A sum of squares for a compass model in a field on two triangles that share a side

Each site has a spin ½ with Pauli matrices X, Y, Z, and a string is a product of these. Enclose the lowest eigenvalue E₀ of
  (a) H = Y₁Y₂ + X₁X₃ + 3Z₂Z₃ + X₂X₄ + Y₃Y₄ − X₁ − X₂ − X₃ − X₄ − Z₁ − 2Z₂ − 2Z₃ − Z₄
  (b) H = −2X₁X₂ − 2Y₁Y₃ − 2Z₂Z₃ − 2Y₂Y₄ − 2X₃X₄ − Z₁ − Z₂ − Z₃ − Z₄

Bounds are rounded outwards (lower ones down, upper ones up). Unless stated otherwise, percentages come from the rounded numbers as printed.

(a) Giving each term its own lowest eigenvalue, E₀ ≥ −17. The aim is to write the energy as a constant plus squares A†A, whose means cannot be negative. H is unchanged by the site permutation (1 4)(2 3). Average the ground state over the group that this generates, and write ≃ between operators that then have equal means. Then H ≃ 2Y₁Y₂ + 2X₁X₃ + 3Z₂Z₃ − 2X₁ − 2X₂ − 2Z₁ − 4Z₂. In A†A, two strings with real coefficients leave a cross term only if they commute, and a relative factor i reverses that. Take
  A₁ = 6 + 2X₁X₃ + 6Z₂Z₃ + 2Y₃Y₄ − 3X₃ − 4Z₃
    A₁² = 105 + 24X₁X₃ + 72Z₂Z₃ + 24Y₃Y₄ − 36X₃ − 48Z₃ − 12X₁ − 48Z₂ ≃ 105 + 24X₁X₃ + 72Z₂Z₃ + 24Y₁Y₂ − 36X₂ − 96Z₂ − 12X₁
  A₂ = 6 + 2X₂X₄ + 2Y₃Y₄ − 3X₄ − 4Z₄
    A₂² = 69 + 24X₂X₄ + 24Y₃Y₄ − 36X₄ − 48Z₄ − 12X₂ ≃ 69 + 24X₁X₃ + 24Y₁Y₂ − 36X₁ − 48Z₁ − 12X₂
Let W = A₁² + A₂², and compare it with the energy term by term:
operator | coefficient in W | in 24H
Y₁Y₂ | 24 + 24 = 48 | 48
X₁X₃ | 24 + 24 = 48 | 48
Z₂Z₃ | 72 | 72
X₁ | −12 − 36 = −48 | −48
X₂ | −36 − 12 = −48 | −48
Z₁ | −48 | −48
Z₂ | −96 | −96
1 | 105 + 69 = 174 | 0
So 24H ≃ W − 174. As ⟨W⟩ ≥ 0, E₀ ≥ −29/4 = −7.25.

For an upper bound, take these blocks side by side (unnormalized, with Z = 1 on ↑):
  4|↑↑↑⟩ + 6|↑↑↓⟩ + 7|↑↓↑⟩ + |↑↓↓⟩ − |↓↑↑⟩ + 3|↓↓↑⟩ on sites 1, 2 and 3, with ⟨X₁⟩ = 17/56, ⟨Z₁⟩ = 23/28, ⟨X₂⟩ = ⟨X₃⟩ = 31/56, ⟨Z₂⟩ = ⟨X₁X₃⟩ = −3/56, ⟨Y₃⟩ = 0, ⟨Z₃⟩ = 19/56, ⟨Y₁Y₂⟩ = −19/56, ⟨Z₂Z₃⟩ = −19/28
  4|↑⟩ + |↓⟩ on site 4, with ⟨X₄⟩ = 8/17, ⟨Y₄⟩ = 0, ⟨Z₄⟩ = 15/17
A term's mean is the product of its parts' means in the blocks. This gives ⟨H⟩ = −19/56 − 3/56 + 3·(−19/28) + (31/56)·(8/17) − 17/56 − 31/56 − 31/56 − 8/17 − 23/28 − 2·(−3/56) − 2·(19/56) − 15/17 = −6021/952 ≤ −6.3245.

Hence −7.25 ≤ E₀ ≤ −6.3245, a gap of 15% of the trial energy's depth below the spectrum's mean (at 0). Numerically (uncertified) E₀ ≈ −6.6569, so the lower bound has 64% of the slack. Of the unrounded lower bound's slack in the ground state, in shares rounded to add up, the squares in turn hold 83%, 17%.

(b) Term by term, E₀ ≥ −14. Average as before. Then H ≃ −4X₁X₂ − 4Y₁Y₃ − 2Z₂Z₃ − 2Z₁ − 2Z₂. Take
  A₁ = 6 − 3Y₁Y₃ − 2Z₂Z₃ − 3X₃X₄ − 3Z₃
    A₁² = 67 − 36Y₁Y₃ − 24Z₂Z₃ − 36X₃X₄ − 36Z₃ + 12Z₂ ≃ 67 − 36Y₁Y₃ − 24Z₂Z₃ − 36X₁X₂ − 24Z₂
  A₂ = 6 − 3X₁X₂ − 6Z₁ − 2iX₁Y₃ + 2iZ₁X₂Y₃
    A₂†A₂ = 89 − 36X₁X₂ − 72Z₁ − 36Y₁Y₃
Let W = 3A₁² + A₂†A₂:
operator | in W | in 36H
X₁X₂ | 3·(−36) − 36 = −144 | −144
Y₁Y₃ | 3·(−36) − 36 = −144 | −144
Z₂Z₃ | 3·(−24) = −72 | −72
Z₁ | −72 | −72
Z₂ | 3·(−24) = −72 | −72
1 | 3·67 + 89 = 290 | 0
So 36H ≃ W − 290. Thus E₀ ≥ −145/18 ≥ −8.0556.

For an upper bound, start from the state with Z₁ = Z₂ = Z₃ = Z₄ = 1. With c = cos θ and s = sin θ, U = exp(iθG/2) has U†PU = cP + i·sPG if P anticommutes with G. Apply U in turn for
  G = X₃Y₄, c₁ = 15/17, s₁ = −8/17
  G = X₁Y₂, c₂ = 15/17, s₂ = −8/17
  G = X₁Y₃, c₃ = 12/13, s₃ = 5/13
  G = X₂Y₄, c₄ = 15/17, s₄ = 8/17
Only products of the fixed strings have nonzero means in the starting state, so ⟨X₁X₂⟩ = −s₂ = 8/17, ⟨Y₁Y₃⟩ = c₂s₃ = 75/221, ⟨Z₂Z₃⟩ = c₁c₂c₃c₄ = 40500/63869, ⟨Y₂Y₄⟩ = c₂s₄ = 120/289, ⟨X₃X₄⟩ = −s₁c₃c₄ − s₂s₃s₄ = 1760/3757, ⟨Z₁⟩ = c₂c₃ = 180/221, ⟨Z₂⟩ = c₂c₄ = 225/289, ⟨Z₃⟩ = c₁c₃ = 180/221, ⟨Z₄⟩ = c₁c₄ = 225/289. This gives ⟨H⟩ = −2·(8/17) − 2·(75/221) − 2·(40500/63869) − 2·(120/289) − 2·(1760/3757) − 180/221 − 225/289 − 180/221 − 225/289 ≤ −7.8415.

Hence −8.0556 ≤ E₀ ≤ −7.8415, a gap of 2.7% of the trial energy's depth below the spectrum's mean (at 0). Numerically E₀ ≈ −7.9248, so the lower bound has 61% of the slack. The squares hold 62%, 38%.